Moment hierarchy for the spin-1 Heisenberg model on the ruby lattice with centred hexagons, J = (−1, −0.8, 0.5)

Spins 1 sit on the infinite ruby lattice with centred hexagons. Its 2D cell has seven sites (A, B1 to B6), and B5(0,1) is B5 shifted by (0,1) cells. Each cell's 18 bonds form three symmetry classes:
class 1, J₁ = −1: B1–B2, B1–B3, B2–B3, B4–B5, B4–B6, B5–B6 (making triangles)
class 2, J₂ = −0.8: B1–B4, B1–B5(0,1), B2–B4(1,0), B2–B6(0,1), B3–B5(1,0), B3–B6 (making hexagons)
class 3, J₃ = 0.5: A–B1, A–B2(−1,0), A–B3(−1,1), A–B4, A–B5(0,1), A–B6(−1,1) (spokes, making six-arm stars)
H = Σ J Sᵢ·Sⱼ counts each bond once, with ħ = 1. Bound the ground-state energy per site, e.

Bounds and proved ranges are rounded outwards (lower ends down, upper ends up). Gaps and percentages come from the printed numbers.

Let c₁, c₂, c₃ be the means of ⟨S·S⟩ over each class. Then e = −(6/7)c₁ − (24/35)c₂ + (3/7)c₃. Squares give a first bound. Their four-spin terms cancel by S×S = iS, and an unbonded pair is given its extreme S·S.
Let S be A's spin, and L₃ the sum over B1, B2(−1,0), B3(−1,1), B4, B5(0,1), B6(−1,1). For U = −7S − L₃ + iS×L₃ and V = 7 + S·L₃,
  0 ≤ U†·U + V² = 147 + 39S·L₃ + 3L₃².
On average S·L₃ = 6c₃ and L₃² ≤ 30 + 12c₂, so 36c₂ + 234c₃ ≥ −237.
Multiplying by 0.001832 gives e ≥ −0.43419 + R, with the remainder R = −0.85715 c₁ − 0.75167 c₂ − 0.00012 c₃ (rounded away from zero). Since c₁ ≤ 1, c₂ ≤ 1 and c₃ ≤ 1, R ≥ −1.60894. So e ≥ −2.0432.

Any state bounds e from above. These repeat a unit along the given cell vectors, perhaps with commuting or disjoint gates on top, so that interval arithmetic can evaluate them on the infinite lattice.
optimized unit | repeated by | e ≤
seven unentangled spins | (1,0) (0,1) | −1.9714
seven spins with 18 commuting gates exp(−iθSᶻSᶻ), one a bond, in local axes | (1,0) (0,1) | −2.0126
one 7-site cluster | (1,0) (0,1) | −2.0143
one 7-site cluster joined by two 3-site gates | (1,0) (0,1) | −2.0143

The matrix ⟨P†Q⟩ over any list of operators is positive semidefinite in every state. A ground state averaged over symmetries keeps its energy, so entries can be equated under translations and 12 point operations, and many vanish or coincide by spin symmetries and time reversal. Optimizing over the remaining entries, or moments, is a semidefinite program, whose dual certificate is verified in interval arithmetic. Lists are centred on A and B1, with 1 included, and reach is the sum of an operator's sites' distances from the centre, in bonds. For example, with A, B1, B4 as sites 0 to 2, the matrix's real part, summed over components, includes
P \ Q | S₀ | S₁ | S₂ | iS₀×S₁ | iS₀×S₂
S₀ | 2 | c₃ | c₃ | −c₃ | −c₃
S₁ | c₃ | 2 | c₂ | c₃ | 0
S₂ | c₃ | c₂ | 2 | 0 | c₃
iS₀×S₁ | −c₃ | c₃ | 0 | 4 − c₃ − ⟨(S₀·S₁)²⟩ | 2c₂ − Re⟨(S₀·S₁)(S₀·S₂)⟩
iS₀×S₂ | −c₃ | 0 | c₃ | 2c₂ − Re⟨(S₀·S₁)(S₀·S₂)⟩ | 4 − c₃ − ⟨(S₀·S₂)²⟩

rung | operators added (how many at each centre) | moments | e ≥ | relative gap to −2.0143 | uncertified c₁, c₂, c₃ | seconds
1 | Sᵢ to reach 1 (7+6) | 8 | −3.9429 | 96% | 2.00, 2.00, −2.00 | <0.1
2 | Sᵢ to reach 3 (37+34) | 48 | −3.9429 | 96% | 2.00, 2.00, −2.00 | <0.1
3 | Sᵢ·Sⱼ on bonds to reach 4 (36+32) | 145 | −3.9429 | 96% | 2.00, 2.00, −2.00 | <0.1
4 | Sᵢ×Sⱼ on bonds to reach 5 (60+56) | 451 | −2.0271 | 0.64% | 0.99, 1.00, −1.15 | 0.4
5 | rank-2 SᵢSⱼ on bonds to reach 4 (36+32) | 451 | −2.0271 | 0.64% | 0.99, 1.00, −1.15 | 0.4
6 | products of spins two steps apart to reach 2 (63+54) | 1101 | −2.0208 | 0.32% | 0.99, 1.00, −1.14 | 2
7 | three-spin products to reach 2 (60+40) | 1342 | −2.0192 | 0.24% | 0.99, 1.00, −1.14 | 3
8 | Sᵢ to reach 5 (85+85); Sᵢ·Sⱼ on bonds to reach 7 (114+104); Sᵢ×Sⱼ on bonds to reach 6 (78+71); rank-2 SᵢSⱼ on bonds to reach 6 (78+71); products of spins two steps apart to reach 3 (135+108); three-spin products to reach 3 (132+104) | 4429 | −2.0186 | 0.21% | 0.99, 1.00, −1.14 | 45
Rank 2 is the symmetric traceless part of the tensor product, and pairs two steps apart get all three products. Three-spin products live on connected triples, as Sᵢ(Sⱼ·Sₖ) and Sᵢ·(Sⱼ×Sₖ). The levels of a bond require −c₁ ≥ −1, but rungs 1, 2 and 3 have −2.00, −2.00 and −2.00. Rung 4 has −0.99.

Starting from rung 7's −2.0192, each group of operators is either dropped or extended by one shell, and the extensions' gains were used to choose rung 8:
operators | e ≥ if dropped | next reach (how many) | moments | e ≥ if extended
Sᵢ | −2.0230 | 4 (55+57) | 1707 | −2.0192
Sᵢ·Sⱼ on bonds | −2.0216 | 5 (60+56) | 1513 | −2.0192
Sᵢ×Sⱼ on bonds | −2.0350 | 6 (78+71) | 1560 | −2.0192
rank-2 SᵢSⱼ on bonds | −2.0192 | 5 (60+56) | 1513 | −2.0192
products of spins two steps apart | −2.0219 | 3 (135+108) | 1805 | −2.0192
three-spin products | −2.0208 | 3 (132+104) | 2268 | −2.0188
Dropping Sᵢ×Sⱼ on bonds costs most, 0.0158 or 322% of that rung's gap. Of the extensions that were run, that of three-spin products gains most, 0.0004 or 8.2% of that rung's gap.

Rung 8 raises the −2.0432 worked out above to −2.0186, with a separate certificate that isn't printed. So −2.0186 ≤ e ≤ −2.0143, which is 0.0429 to 0.0472 below the unentangled state's −1.9714. Quantum Monte Carlo on 1008 sites at temperature 1/20 gives an uncertified −2.0177 ± 0.0004. Minimizing and maximizing a mean under rung 7 and e ≤ −2.0143 bounds it too.
symmetry-averaged mean | rung 8, uncertified | best trial state | proved range
c₁ | 0.985 | 0.980 | 0.970 to 0.996
c₂ | 1.000 | 1.000 | ≥ 0.992
c₃ | −1.140 | −1.140 | −1.160 to −1.110
S·S on A–B2 (2 steps) | −0.959 | not run | −1.009 to −0.894
S·S on A–A(1,0) (3 steps) | 0.883 | not run | ≥ 0.735
S·S on A–B1(0,1) (3 steps) | −0.927 | not run | −1.006 to −0.821
S·S on A–B2(0,1) (4 steps) | −0.915 | not run | not run
S·S on A–B1(1,0) (4 steps) | −0.923 | not run | not run

At other values of J₃, rung 7 and a state with commuting gates, its repeating unit and angles chosen afresh for each row, give these bounds, beside the rung's uncertified means:
J₃ | e ≥ | e ≤ | relative gap | c₁ | c₂ | c₃ | S·S on A–B2
−0.1 | −1.6286 | −1.6285 | 0.0061% | 1.00 | 1.00 | 1.00 | 1.00
0.1 | −1.6345 | −1.6318 | 0.17% | 1.00 | 1.00 | −1.09 | −1.02
0.3 | −1.8248 | −1.8197 | 0.28% | 0.99 | 1.00 | −1.13 | −0.99
0.7 | −2.2156 | −2.2073 | 0.38% | 0.98 | 1.00 | −1.15 | −0.94
0.9 | −2.4130 | −2.4031 | 0.41% | 0.98 | 1.00 | −1.15 | −0.92
1.3 | −2.8096 | −2.7960 | 0.49% | 0.97 | 1.00 | −1.16 | −0.90